Bosons with frustrated hopping on the trellis lattice at fixed chemical potential: moment bootstrap

Each site of the infinite trellis lattice (the 3.3.3.4.4 tiling, of ladders joined by zigzag bonds) holds any number of bosons, n = b†b. A site has 2 leg bonds, 1 rung bond and 2 zigzag bonds.
H = Σ_leg (b_i†b_j + h.c.) + ¼ Σ_rung (b_i†b_j + h.c.) + Σ_zigzag (b_i†b_j + h.c.) + 20 Σ n_i(n_i − 1) − 8 Σ n_i.
Bound e, the lowest energy per site over all particle numbers.

Bounds and proved ranges are rounded outwards (lower ends down, upper ends up). Gaps come from the rounded bounds.

For a first lower bound, dropping (b_i + b_j)†(b_i + b_j) ≥ 0 from every bond leaves 20n(n − 1) − (49/4)n on each site. For n = 0, 1, 2, … this convex function starts 0, −49/4, 31/2, 333/4, so e ≥ −49/4.

Trial states give the upper bounds −8 from mean-field theory, which has n = 1; −8.114 from a product of clusters of 4 sites.

The bootstrap works with the moments of a large periodic lattice's ground state, which stays a ground state when averaged over the space group, complex conjugation and the global phase. Let 1 be a neighbour of site 0 across a leg bond, 2 be a neighbour across a rung bond and 3 be a neighbour across a zigzag bond, and average over the choices. Then
e = −8⟨n⟩ + 20⟨b†²b²⟩ + 2⟨b₀†b₁⟩ + ¼⟨b₀†b₂⟩ + 2⟨b₀†b₃⟩.
Minimizing this under constraints that the ground state obeys gives a lower bound. For any operators O, the matrix ⟨O†O′⟩ is positive (positivity), and ⟨[H, O]⟩ = 0 (stationarity). As no O can lower the energy, the matrix G(O, O′) = ½⟨O†[H, O′] + O′†[H, O]⟩ is positive too (stability). For example,
G(b, b) = 8⟨n⟩ − 40⟨b†²b²⟩ − 2⟨b₀†b₁⟩ − ¼⟨b₀†b₂⟩ − 2⟨b₀†b₃⟩
G(b†, b†) = −8 + 72⟨n⟩ + 40⟨b†²b²⟩ + 2⟨b₀†b₁⟩ + ¼⟨b₀†b₂⟩ + 2⟨b₀†b₃⟩
G(n, n) = −2⟨b₀†b₁⟩ − ¼⟨b₀†b₂⟩ − 2⟨b₀†b₃⟩
G(b², b²) = −24⟨b†²b²⟩ − 80⟨b†³b³⟩ − 4⟨b₀†²b₀b₁⟩ − ½⟨b₀†²b₀b₂⟩ − 4⟨b₀†²b₀b₃⟩
G(b†b², b†b²) = −32⟨b†²b²⟩ − 112⟨b†³b³⟩ − 40⟨b†⁴b⁴⟩ − 4⟨b₀†²b₀b₁⟩ − ½⟨b₀†²b₀b₂⟩ − 4⟨b₀†²b₀b₃⟩ − 2⟨b₀†³b₀²b₁⟩ − ¼⟨b₀†³b₀²b₂⟩ − 2⟨b₀†³b₀²b₃⟩
G(b†², b†²) = 48 + 576⟨n⟩ + 504⟨b†²b²⟩ + 80⟨b†³b³⟩ + 8⟨b₀†b₁⟩ + ⟨b₀†b₂⟩ + 8⟨b₀†b₃⟩ + 4⟨b₀†²b₀b₁⟩ + ½⟨b₀†²b₀b₂⟩ + 4⟨b₀†²b₀b₃⟩
G(b, b†b²) = −32⟨b†²b²⟩ − 40⟨b†³b³⟩ − 2⟨b₀†²b₀b₁⟩ − ¼⟨b₀†²b₀b₂⟩ − 2⟨b₀†²b₀b₃⟩

The first rung is positivity for the operators 1, b₀², b₀³, and b, b† and n on site 0 and its 5 neighbours. Later rungs add stationarity and stability, which grow with the moments in use, and these groups of operators with their adjoints (not counting any that the first rung has):
hops (10 operators): b_i†b_j, n_j on bonds at site 0
far (20 operators): b within two steps
cubics (52 operators): b_i, n_i b_i, n_i b_j, b_i†b_j² on the hops' bonds
pairs (21 operators): b_i², b_i b_j there
quartics (31 operators): b_i†²b_i², b_i†²b_i b_j, n_i n_j there
integers: ⟨O†(n₀ − m)(n₀ − m − 1)O′⟩ is positive, for m = 0…3 and O of degree 2 or less
Each dual certificate is checked in interval arithmetic. Its residual is controlled by a priori bounds ⟨b†ᵏbᵏ⟩ ≤ 1.4, 0.41, 0.088, 0.030, … for k = 1, 2, …, which follow from G(bᵏ, bᵏ) ≥ 0.

Each row keeps the earlier constraints. Where there was a choice, the first column shows the gap that each candidate would leave, and the best was taken. Gaps to −8.114 are relative to the size of the best trial state's hopping energy, which is 0.220.
gap if added | added | moments | largest matrix | e ≥ | gap | seconds (other candidates excluded)
– | first rung | 17 | 7 | −10.501 | 1085% | 0.02
– | stationarity and stability | 32 | 7 | −10.501 | 1085% | 0.02
hops 358%, far 1085%, cubics 61%, pairs 1085%, quartics 1085%, integers 1080% | cubics | 172 | 32 | −8.249 | 61% | 0.07
hops 61%, far 51%, pairs 55%, quartics 61%, integers 45% | integers | 278 | 32 | −8.213 | 45% | 0.3
hops 45%, far 35%, pairs 45%, quartics 45% | far | 399 | 42 | −8.192 | 35% | 0.4
hops 35%, pairs 35%, quartics 35% | pairs | 491 | 42 | −8.192 | 35% | 1
hops 35%, quartics 35% | quartics | 579 | 42 | −8.192 | 35% | 0.8
– | hops | 1755 | 48 | −8.191 | 35% | 9
The last rung has 185 stationarity equations. Its gap is 178% without stability, 52% without cubics, 44% without far and still 35% without any one of integers, quartics, hops, stationarity or pairs.

Some optimal moments of the first and last rungs follow. They are uncertified, and quantities at an optimum use their unrounded values. Extremizing a moment on the last rung, with the energy held below the best trial state's, proves a range for it. A dash marks a first-rung moment that isn't in e, or a range that wasn't calculated.
moment | first rung | last rung | proved range
⟨n⟩ | 1.0000 | 0.9995 | 0.9923 to 1.0004
⟨b†²b²⟩ | 0.0000 | 0.0089 | 0.0074 to 0.0093
⟨b₀†b₁⟩ | −0.875 | −0.098 | −0.108 to −0.081
⟨b₀†b₂⟩ | −1.000 | −0.034 | –
⟨b₀†b₃⟩ | −0.250 | −0.084 | –
⟨n₀n₁⟩ | – | 0.997 | –
⟨b†³b³⟩ | – | 0.00003 | –
At the last optimum, G(b, b†b²)² ≤ G(b, b) G(b†b², b†b²) reads 0.103² ≤ 8.01 × 0.0787. The bounds leave open whether the density is exactly 1. Maximizing e under the same constraints, with no trial state, gives e ≤ −8.149, which beats every trial state and cuts the gap to 19%. In all, −8.191 ≤ e ≤ −8.149. Fitted to the last rung's moments, the operator A ≈ b₀ + 58n₀b₀ + 3.26 Σ_leg b_j + 0.82 Σ_rung b_j + 3.1 Σ_zigzag b_j − 0.24n₀ Σ_leg b_j − 0.094n₀ Σ_rung b_j − 0.072n₀ Σ_zigzag b_j + 0.46 Σ_leg n_j b_j − 0.66 Σ_rung n_j b_j + 3.97 Σ_zigzag n_j b_j has ⟨A†A⟩ = 0.0021 before rounding, against 1.0 for its first term alone, so its square is a nearly tight constraint.

With stationarity, stability, cubics, integers and far added, at other chemical potentials:
coefficient of Σ n | e ≥ | trial state's e | ⟨n⟩
−18 | −18.193 | −18.114 | 0.9944 to 1.0016
−28 | −28.197 | −28.114 | 0.9966 to 1.0042